Seven pairs in 14 evenly spaced levels, with constant pairing

A grain has 14 twofold levels at ε₁, …, ε₁₄ = 0, 1, …, 13. With b_i† creating a pair in level i and n_i = b_i†b_i = 0 or 1, H = Σ 2ε_i n_i − Σ G_ij b_i†b_j, where G_ij = 0.5 for all i and j. Bound the lowest energy E of 14 electrons that are all paired (3,432 states).

Bounds are rounded outwards (lower ones down, upper ones up). Gaps come from the printed numbers.

The best single filling of seven levels gives E ≤ 42 − 3.5 = 38.5. Second-order perturbation theory lowers that by 0.5²/2 + 0.5²/4 + 0.5²/4 + 0.5²/6 + … (49 terms) ≈ 1.153, to 37.347, which the bounds below show to be over E. ⟨H⟩ is linear in the positive matrix P_ij = ⟨b_i†b_j⟩ of trace 7, and a single pair's energies are ≥ −1.32, 1.30, 3.40, 5.46, …, so E ≥ 7·(−1.32) = −9.24. Yang's cap of 7·8/14 = 4 on P's eigenvalues gives E ≥ 4·(−1.32) + 3·1.30 ≥ −1.38.

Projected BCS gives E ≤ 35.816 and diagonalization gives E ≤ 35.703, a gain of 2.797 on the single filling, and gaps are shares of that. Minimizing ⟨H⟩ under more and more conditions that every state obeys (⪰ 0 marks a Gram matrix) gives lower bounds:
(1) P ⪰ 0, ⟨n_i⟩ ≤ 1 and Σ⟨n_i⟩ = 7 (105 moments, 30 ms): E ≥ 8.315, gap 979%. This optimum has |P(1,2)| = 1.00, above √((1 − ⟨n₁⟩)(1 − ⟨n₂⟩)) = √((1 − 1.00)(1 − 1.00)), which (2) forbids.
(2) Holes, ⟨b_i b_j†⟩ ⪰ 0 (105 moments, 40 ms): E ≥ 33.669, gap 73%.
(3) Positive density matrices for all 91 sets of two levels (196 moments, 0.2 s): E ≥ 33.669, no gain to these digits.
(4) ⟨n_i n_j⟩ ⪰ 0 and Σ_j ⟨n_i n_j⟩ = 7⟨n_i⟩ (196 moments, 0.3 s): E ≥ 35.519, gap 6.6%.
(5) The 28 matrices ⟨m b_i†b_j + (1 − m) b_j b_i†⟩ ⪰ 0, with m = n_k or 1 − n_k and i, j ≠ k (196 moments, 0.4 s): E ≥ 35.519, no gain to these digits.
(6) Both halves of (5) separately, with Σ_(k≠i,j) ⟨n_k b_i†b_j⟩ = 6 P_ij for i ≠ j (1,288 moments, 2 s): E ≥ 35.538, gap 5.9%.
At (5), dropping (2) gives 35.448, (3) gives 33.881 and (4) gives 34.796.

Some of the moments at some of these optima (uncertified), beside the trial states':
optimum | (1) | (2) | (4) | (6) | projected BCS | diagonalization
⟨n₁⟩ | 1.00 | 0.94 | 0.98 | 0.98 | 0.98 | 0.98
⟨n₄⟩ | 1.00 | 0.81 | 0.94 | 0.94 | 0.94 | 0.94
⟨n₅⟩ | 1.00 | 0.67 | 0.91 | 0.91 | 0.91 | 0.91
⟨n₆⟩ | 0.81 | 0.50 | 0.85 | 0.85 | 0.85 | 0.85
⟨n₇⟩ | 0.41 | 0.50 | 0.70 | 0.70 | 0.70 | 0.70
⟨n₈⟩ | 0.25 | 0.50 | 0.30 | 0.30 | 0.30 | 0.30
⟨n₉⟩ | 0.16 | 0.50 | 0.15 | 0.15 | 0.15 | 0.15
⟨n₁₀⟩ | 0.12 | 0.33 | 0.09 | 0.09 | 0.09 | 0.09
⟨n₁₁⟩ | 0.09 | 0.19 | 0.06 | 0.06 | 0.06 | 0.06
⟨n₁₄⟩ | 0.04 | 0.06 | 0.02 | 0.02 | 0.02 | 0.02
P(7,1) | 0.64 | 0.17 | 0.07 | 0.07 | 0.07 | 0.07
P(7,6) | 0.58 | 0.50 | 0.17 | 0.17 | 0.19 | 0.18
P(7,8) | 0.32 | 0.50 | 0.37 | 0.36 | 0.29 | 0.31
P(7,9) | 0.26 | 0.50 | 0.24 | 0.24 | 0.22 | 0.23
P(7,14) | 0.13 | 0.17 | 0.08 | 0.09 | 0.09 | 0.09
P's top eigenvalue | 7.00 | 3.75 | 1.89 | 1.89 | 1.84 | 1.84

In all, E is 35.538 to 35.703, with the lower bound from step (6), whose own certificate isn't printed. Other sectors are bounded by separate runs of step (6) and of the trial states. A single electron added to level 8 blocks it and brings ε = 7, for an energy of 43.844 to 43.915, while 7 pairs have 35.538 to 35.703 and 8 have 49.097 to 49.256. The first minus the mean of the other two, an odd–even difference, is 1.364 to 1.598, so an unpaired electron in this level costs energy.